A four-state model of the occupation of 2b₁ in O₂NH, bounded by hand

O₂NH is planar (yz), with N–H in that order along the twofold axis z. It has N–O = 1.21 Å, N–H = 1.05 Å and ∠ONH = 116°. Take the Coulomb Hamiltonian Ĥ of 18 electrons (6 more are frozen) in 11 orbitals: 3a₁² 2b₂² 4a₁² 5a₁² 3b₂² 1b₁² 4b₂² 6a₁² 1a₂² of Hartree–Fock (RHF) in cc-pVDZ, and the lowest 2 of the 4 virtual combinations closest to the STO-3G space. A is the occupation of 2b₁, the number of electrons in that orbital.

Keep only the RHF determinant Φ and the normalized parts 1a₂² → 2b₁² of ĤΦ, 1b₁² → 2b₁² of ĤΦ and 4a₁ 1b₁ → 2b₁ 7a₁ of ĤΦ. In that order, rounding defines a finite model. With rows separated by semicolons, the energy above Φ's, in 0.01 Eh, is
H = [0, 15, 13, 9; 15, 67, 14, 0; 13, 14, 99, 7; 9, 0, 7, 168],
and A = 0.1B, with
B = [0, 0, 0, 0; 0, 20, 0, 0; 0, 0, 20, 0; 0, 0, 0, 10].
Enclose ⟨B⟩ in the lowest eigenvector ψ of H, whose eigenvalue is E₀. Bounds are rounded outwards.

The bounds on s² and 2sΔ, and the second proof's energy U, are rounded up before they are used. Widths and the percentage come from the printed numbers.

Without its first row and column, H has Gershgorin discs that start at 67 − 14 = 53, 99 − 14 − 7 = 78 and 168 − 7 = 161. By interlacing, its second eigenvalue is at least β = 53. The discs of B give 0 ≤ B ≤ 20. A trial vector with mean energy U and variance σ² is within an angle of ψ whose sine s obeys s² ≤ σ²/(σ² + (β − U)²). If B has mean b and variance Δ² in it, splitting ψ along and across it gives b − 2sΔ − s²(b − 0) ≤ ⟨B⟩ ≤ b + 2sΔ + s²(20 − b).

Φ itself has U = b = 0, σ² = 15² + 13² + 9² = 475 and Δ² = 0. So s² ≤ 475/(475 + 53²) ≈ 0.145, 2sΔ ≤ 0, and ⟨B⟩ lies in [0.0, 2.9].

First-order perturbation theory gives (1, −15/67, −13/99, −9/168), and 20 times that rounds to v = (20, −4, −3, −1). Then v·v = 426, Hv = (−108, −10, −100, −9) and Bv = (0, −80, −60, −10), so U = −1811/426 ≈ −4.2512, σ² = 21845/426 − U² ≈ 33.207, b = 510/426 ≈ 1.197 and Δ² = 10100/426 − b² ≈ 22.28. So s² ≤ 33.207/(33.207 + 57.251²) ≈ 0.0101, 2sΔ ≤ 0.949, and ⟨B⟩ lies in [0.2, 2.4].

Correcting each entry but the first by its residual over H_ii − U gives (20, −4 + 27/71.3, −3 + 112.8/103.3, −1 + 13.3/172.3), and 5 times that rounds to v = (100, −18, −10, −5). Then v·v = 10449, Hv = (−445, 154, 23, −10) and Bv = (0, −360, −200, −50), so U = −47452/10449 ≈ −4.541296, σ² = 222370/10449 − U² ≈ 0.65809, b = 8730/10449 ≈ 0.835 and Δ² = 172100/10449 − b² ≈ 15.77. So s² ≤ 0.65809/(0.65809 + 57.541²) ≈ 0.000199, 2sΔ ≤ 0.113, and ⟨B⟩ lies in [0.72, 0.96].

A second proof needs no gap. If H + λB − L is positive, its mean in ψ gives λ⟨B⟩ ≥ L − E₀ ≥ L − U, with U = −4.5412 from the last v. Each L is just under the lowest eigenvalue of H + λB, found numerically, at the best of 12 round λ of each sign. For λ = 0.2 and L = −4.3785 that matrix is [4.3785, 15, 13, 9; 15, 75.3785, 14, 0; 13, 14, 107.3785, 7; 9, 0, 7, 174.3785]. Eliminating from the last row up, exactly but shown rounded, leaves [3.91399, 15, 12.63872; 15, 75.3785, 14; 12.63872, 14, 107.0975], then [2.42248, 13.34784; 13.34784, 73.54839], and finally 2.42248 − 13.34784²/73.54839 ≈ 6×10⁻⁵. All pivots are positive, so ⟨B⟩ ≥ (−4.3785 + 4.5412)/0.2 = 0.8135.

For λ = −0.2 and L = −4.7369 that matrix is [4.7369, 15, 13, 9; 15, 67.7369, 14, 0; 13, 14, 99.7369, 7; 9, 0, 7, 170.7369]. Eliminating from the last row up, exactly but shown rounded, leaves [4.26249, 15, 12.63101; 15, 67.7369, 14; 12.63101, 14, 99.44991], then [2.65824, 13.22188; 13.22188, 65.76606], and finally 2.65824 − 13.22188²/65.76606 ≈ 6×10⁻⁵. All pivots are positive, so ⟨B⟩ ≤ (−4.7369 + 4.5412)/(−0.2) = 0.9785.

The second proof's interval is 1.5 times narrower than the first proof's best. Together they put ⟨B⟩ in [0.8135, 0.96], and this model's ⟨A⟩ in [0.08135, 0.096]. Diagonalization (uncertified) gives E₀ = −4.5500, a second eigenvalue of 63.0 against β = 53, and ⟨B⟩ = 0.894, of whose size the width is 16%. With all ¹A₁ states of these orbitals, ⟨A⟩ would be 0.11; the bounds cover neither the truncation nor the rounding.